Slowest relaxation of a stirred mixture of 4 species

N particles react by
2A ⇌ B + D, k = 1 forward, 4 back
A + C ⇌ A + D, k = 1 forward, 1 back
A + C ⇌ B + D, k = 1 forward, 2 back
A + D ⇌ 2B, k = 1 forward, 2 back
A + D ⇌ 2C, k = 1 forward, 2 back
A + D ⇌ 2D, k = 1 forward, 2 back
at rates k·nn′/N, or k·n(n − 1)/N for like reactants. Bound the master equation's least nonzero decay rate Δ, over all compositions, as N → ∞.

All bounds are rounded outwards (lower ones down, upper ones up). The percentage width comes from the printed bounds.

Write dp/dt = −Hp/N. Detailed balance holds at A:B:C:D = 2:1:1:1, so H is similar to a sum of positive terms hᵢⱼ, one for each pair of particles. Two particles: H = [[2,0,0,0,−4,0,0], [0,2,−1,0,−2,0,0], [0,−1,4,−4,0,−4,−4], [0,0,−1,4,0,0,0], [−2,−1,0,0,6,0,0], [0,0,−1,0,0,4,0], [0,0,−1,0,0,0,4]] on AA,AC,AD,BB,BD,CC,DD; and H = 0 on any other pair. So a pair term has norm at most 7.829.

Upper bounds. The fractions obey a′ = −2a² − ac − 3ad + 2b² + 10bd + 2c² + 2d², b′ = a² + ac + 2ad − 4b² − 6bd, c′ = −2ac + 3ad + 2bd − 4c², d′ = a² + 2ac − 2ad + 2b² − 6bd + 2c² − 2d². Near an equilibrium, linear observables are eigenfunctions up to an error of order 1/√N, so each nonzero eigenvalue x of the linearized dynamics is at least Δ. Its matrix is minus the Jacobian. For example, by composition A:B:C:D,
2:1:1:1 has [[12,−14,−2,−8], [−7,14,−2,2], [−1,−2,12,−8], [−4,2,−8,14]]/5, x(25x³ − 260x² + 808x − 708) = 0, so Δ ≤ 1.4831.

Lower bounds. H² sums products of pair terms that coincide (≥ 0), share one particle (T) or are disjoint (R ≥ 0). If T + tR ≥ κH for n particles and some fixed t, averaging over the n-subsets of N particles gives T + tR(n − 3)/(N − 3) ≥ κH(N − 2)/(n − 2). For large N the left side is at most H², so Δ ≥ κ/(n − 2).

Lower bounds on Δ as n grows. Knabe's version uses only the n-particle gap ε and the pair term's norm, and the other columns are κ/(n − 2):
n | largest matrix | gap ε of H ≥ | Knabe (ε − 7.829)/(n − 2) | t = 0 | t = 1 | t = 100 | seconds
3 | 20 | 0.7394 | none | fails (≈ −3.3) | fails (≈ −3.3) | fails (≈ −3.3) | 0.02
4 | 35 | 2.258 | none | fails (≈ −1.6) | fails (≈ −0.86) | 0.669 | 0.03
5 | 56 | 4.298 | none | fails (≈ −0.67) | 0.126 | 1.445 | 0.03
7 | 120 | 8.067 | 0.0476 | 0.0391 | 0.796 | 1.468 | 0.08
10 | 286 | 12.59 | 0.595 | 0.444 | 1.07 | 1.4748 | 0.3

So 1.4748 ≤ Δ ≤ 1.4831, a width of 0.56% of the upper bound. A worst state (uncertified) at n = 10, t = 100 has mean composition 37:21:21:21%, against 40:20:20:20% for the best equilibrium above.